Vibrational levels v = 0 to 7 of ¹³⁸Ba²⁷Al

The ⁴Σ⁻ state of ¹³⁸Ba²⁷Al, not rotating and with electron spin ignored, is modelled in cm⁻¹ on the whole line by

H = −0.6601 d²/dx² + V, V = 17800y² + 600y³ − 300y⁴ − 900y⁵, y = 1 − e⁻ˣ < 1.

Here x = 0.94(r − 3.046) for a bond length r in Å, and the reduced mass 22.566 u gives the kinetic coefficient K = 0.6601. V was fitted to CCSD(T)/def2-TZVPP energies from 2.75 to 3.51 Å (rms error 0.4 cm⁻¹ about its unrounded minimum) and made to keep a single well outside that range; the rounded numbers define H.

Enclose the eigenvalues E₀ < … < E₇. Could a single Morse curve have these 8 levels? All claims are about this model, not about experiment.

Bounds, including derived ones and any figure marked "at least", are rounded outwards (lower ones down, upper ones up). Unless stated otherwise, widths and differences come from the printed numbers.

A lower bound on E₇ from a trial function needs one on E₈ first. The Morse curve M = 17200y² lies under V, since V − M ≈ 600y² + 600y³ − 300y⁴ − 900y⁵ is never negative for y ≤ 1 (Sturm's theorem). Its levels, 213.1077(v + ½) − 0.6601(v + ½)², are lower bounds by the min–max principle: E₀ ≥ 106.3, E₁ ≥ 318.1, E₂ ≥ 528.6, E₃ ≥ 737.7, E₄ ≥ 945.6, E₅ ≥ 1152.1, E₆ ≥ 1357.3, E₇ ≥ 1561.1 and E₈ ≥ 1763.7.

As trial functions take φ_v = exp(−(163.73 − v)x − 164.1e⁻ˣ) L_v^(327.46 − 2v)(328.2e⁻ˣ), with L a Laguerre polynomial. They are the eigenfunctions of a Morse curve close to 17776(y + 0.000792)², and their mean energies ε and variances σ² are rational. Kato's inequalities, ε − σ²/(β − ε) ≤ E_v ≤ ε + σ²/(ε − α) for E_(v−1) ≤ α < ε < β ≤ E_(v+1), pass each level's best bound so far to its neighbour. Going down, the first step is 1589.48868 − 8.7593/(1763.7 − 1589.48868) for E₇. Going up from E₀ ≤ 108.2357, the first step is 323.73205 + 3.6384/215.49635 for E₁.

v | ε | σ² | lower | upper
0 | 108.23562 | 1.642 | 108.2280 | 108.2357
1 | 323.73205 | 3.6384 | 323.7150 | 323.7490
2 | 537.93736 | 3.7651 | 537.9196 | 537.9550
3 | 750.84840 | 3.1269 | 750.8336 | 750.8631
4 | 962.46207 | 2.6396 | 962.4495 | 962.4746
5 | 1172.77533 | 3.0468 | 1172.7607 | 1172.7899
6 | 1381.78518 | 4.9371 | 1381.7614 | 1381.8089
7 | 1589.48868 | 8.7593 | 1589.4384 | 1589.5309

Lehmann's method uses all functions at once: if (H − λ)(H − 1763.7) is negative on a j-dimensional space, at least j levels lie between λ and 1763.7, and as at most 8 lie below that, E_(8−j) > λ. Take exp(−(156.73 + k)x − 164.1e⁻ˣ) for k = 0, …, N − 1, which span φ₀ to φ₇ at N = 8. With Ritz values from above, the widths for some of the levels, in parts per million of the fundamental (215.5 cm⁻¹), are as follows. The first row is the table above, and the others are taken before rounding. Only the first row's time includes optimizing the exponents.

functions | E₀ | E₁ | E₃ | E₅ | E₆ | E₇ | time
one each | 36 | 160 | 140 | 140 | 220 | 430 | 800 ms
N = 8 | <0.001 | <0.001 | 0.085 | 17 | 39 | 180 | 9 ms
N = 12 | <0.001 | <0.001 | <0.001 | <0.001 | <0.001 | 0.28 | 10 ms
N = 16 | <0.001 | <0.001 | <0.001 | <0.001 | <0.001 | <0.001 | 20 ms

For v = 2, 3 and 4, ε is provably below E_v (by up to 0.0019), so the mean alone would have been a false upper bound. The best of these enclosures for ¹³⁸Ba²⁷Al, rounded outwards, are:

v | E_v | E_v − 2E_(v−1) + E_(v−2)
0 | [108.22824, 108.22825] | –
1 | [323.73034, 323.73035] | –
2 | [537.93860, 537.93861] | [−1.29386, −1.29382]
3 | [750.85028, 750.85029] | [−1.29660, −1.29656]
4 | [962.46263, 962.46264] | [−1.29935, −1.29931]
5 | [1172.77295, 1172.77296] | [−1.30205, −1.30201]
6 | [1381.77856, 1381.77857] | [−1.30473, −1.30469]
7 | [1589.47681, 1589.47682] | [−1.30738, −1.30734]

A Morse spectrum has equal second differences, so these levels are not one. Extrapolating it from the lowest three gives 21E₂ − 35E₁ + 15E₀ for v = 7. That lies in [1589.57195, 1589.57266], and is too high by at least 0.095 cm⁻¹.

Gaps and ratios use the printed bounds unless stated. Intermediate decimals and uncertified values are each rounded from full precision.